Magnetization steps of spins 1/2 on a ring of 19 with second-neighbour bonds

All 19 sites have spin s = 1/2. H = Σ J Sᵢ·Sⱼ over 38 bonds:
J = 2 on 1–3, 1–18, 2–4, 2–19, 3–5, 4–6, 5–7, 6–8, 7–9, 8–10, 9–11, 10–12, 11–13, 12–14, 13–15, 14–16, 15–17, 16–18, 17–19
J = 1 on the path 1–2–…–19, 1–19
Bound the lowest energy E(S) of each total spin. With M the total Sᶻ, which M are provably the ground state's in H − hM?

Bounds on E(S) are rounded outwards (lower ones down, upper ones up), and the largest ε is rounded up. Gaps, steps and percentages come from the printed numbers.

The polarized state has E(19/2) = 19×0.25 + 19×0.5 = 14.25. A magnon Σ uᵢS⁻ᵢ lowers this by ε if εuᵢ = Σⱼ J sⱼ(uᵢ − uⱼ). Here Σⱼ J sⱼ is 3 on every site. The largest ε is just under 5.0554 (2-fold). Magnons are bosons whose hard cores and SᶻSᶻ repulsion (J > 0) only raise the energy, so E(19/2 − k) ≥ 14.25 − 5.0554k, and ε is the saturation field.

For S = 5/2, split H − 3M into solvable pieces and their symmetry images, whose minima add up to a lower bound. S(A) sums the spins on the sites A, and a ⊗ b → c gives the sizes of two spins and of their sum. M′ is a piece's own M:
  1.5 S₁·S₃ − 1.5M′ is least at 1/2 ⊗ 1/2 → 0: 1.5×(−0.75) − 1.5×0 = −1.125 [19 images]
  0.25 S(1,2,3)² is least at spin 1/2: 0.25×0.75 = 0.1875 [19 images]
Bonds in several pieces get their full J: 2×0.5 = 1 on 1–2; 1.5 + 0.5 = 2 on 1–3 (and bonds equivalent by symmetry). The pieces' fields total 2×1.5 = 3 on every site. Subtract the squares' s(s+1) terms, 10.6875. The sum is −19×1.125 + 19×0.1875 − 10.6875 = −28.5, so at M = S, E(S) ≥ −28.5 + 3S.

A moment bound minimizes ⟨H⟩ requiring only ⟨O†O⟩ ≥ 0 for spin polynomials O of a given degree (at degree 3, scalars and vectors on connected sites), and that S² acts as S(S+1) in the moments used. From degree 2 it also uses two facts about a sector's lowest state: ⟨[H, Sᵢ·Sⱼ×Sₖ]⟩ = 0, and ⟨[O, [H, O]]⟩ ≥ 0 for O = Σ c Sᵢ·Sⱼ. At S = 5/2 the sizes are 9 (<0.1 s), 369 (1 s) and 1173 (4 s) moments. Certified bounds on E(S), with the pieces retuned for each S:
S | multiplets | magnons ≥ | pieces ≥ | degree 1 ≥ | degree 2 ≥ | degree 3 ≥ | trial ≤
17/2 | 18 | 9.194 | 9.000 | −7.804 | 9.034 | 9.194 | 9.195
15/2 | 152 | 4.139 | 3.750 | −12.327 | 3.777 | 4.189 | 4.335
13/2 | 798 | −0.917 | −1.500 | −16.318 | −1.074 | −0.559 | −0.264
11/2 | 2907 | −5.972 | −6.750 | −19.777 | −5.489 | −4.927 | −4.486
9/2 | 7752 | −11.027 | −12.000 | −22.703 | −9.393 | −8.830 | −8.331
7/2 | 15,504 | −16.083 | −17.250 | −25.098 | −12.637 | −12.131 | −11.530
5/2 | 23,256 | −21.138 | −21.000 | −26.960 | −15.069 | −14.706 | −14.224
3/2 | 25,194 | −26.194 | −21.375 | −28.291 | −16.619 | −16.380 | −15.975
1/2 | 16,796 | −31.249 | −21.375 | −29.089 | −17.374 | −17.196 | −17.042

Relative to the spectrum's width, about 14.25 + 17.042 = 31.292, the worst gaps to the trial energies are 45% for magnons (at S = 1/2), 22% for pieces (at S = 5/2), 54% for degree 1 (at S = 17/2), 3.5% for degree 2 (at S = 7/2) and 1.9% for degree 3 (at S = 7/2).

M = S is lowest wherever its trial energy − hS is below the lower bound − hS′ of every other spin S′. That proves these steps below saturation:
  M = 1/2 between h = 0 and −16.38 + 17.042 = 0.662
  M = 3/2 between h = −15.975 + 17.196 = 1.221 and −14.706 + 15.975 = 1.269
  M = 17/2 between h = 9.195 − 4.189 = 5.006 and 14.25 − 9.195 = 5.055
The widest of these, at 1/19 of the full M, spans 13% of the saturation field. The table leaves M = 5/2, 7/2, 9/2, 11/2, 13/2 and 15/2 undecided.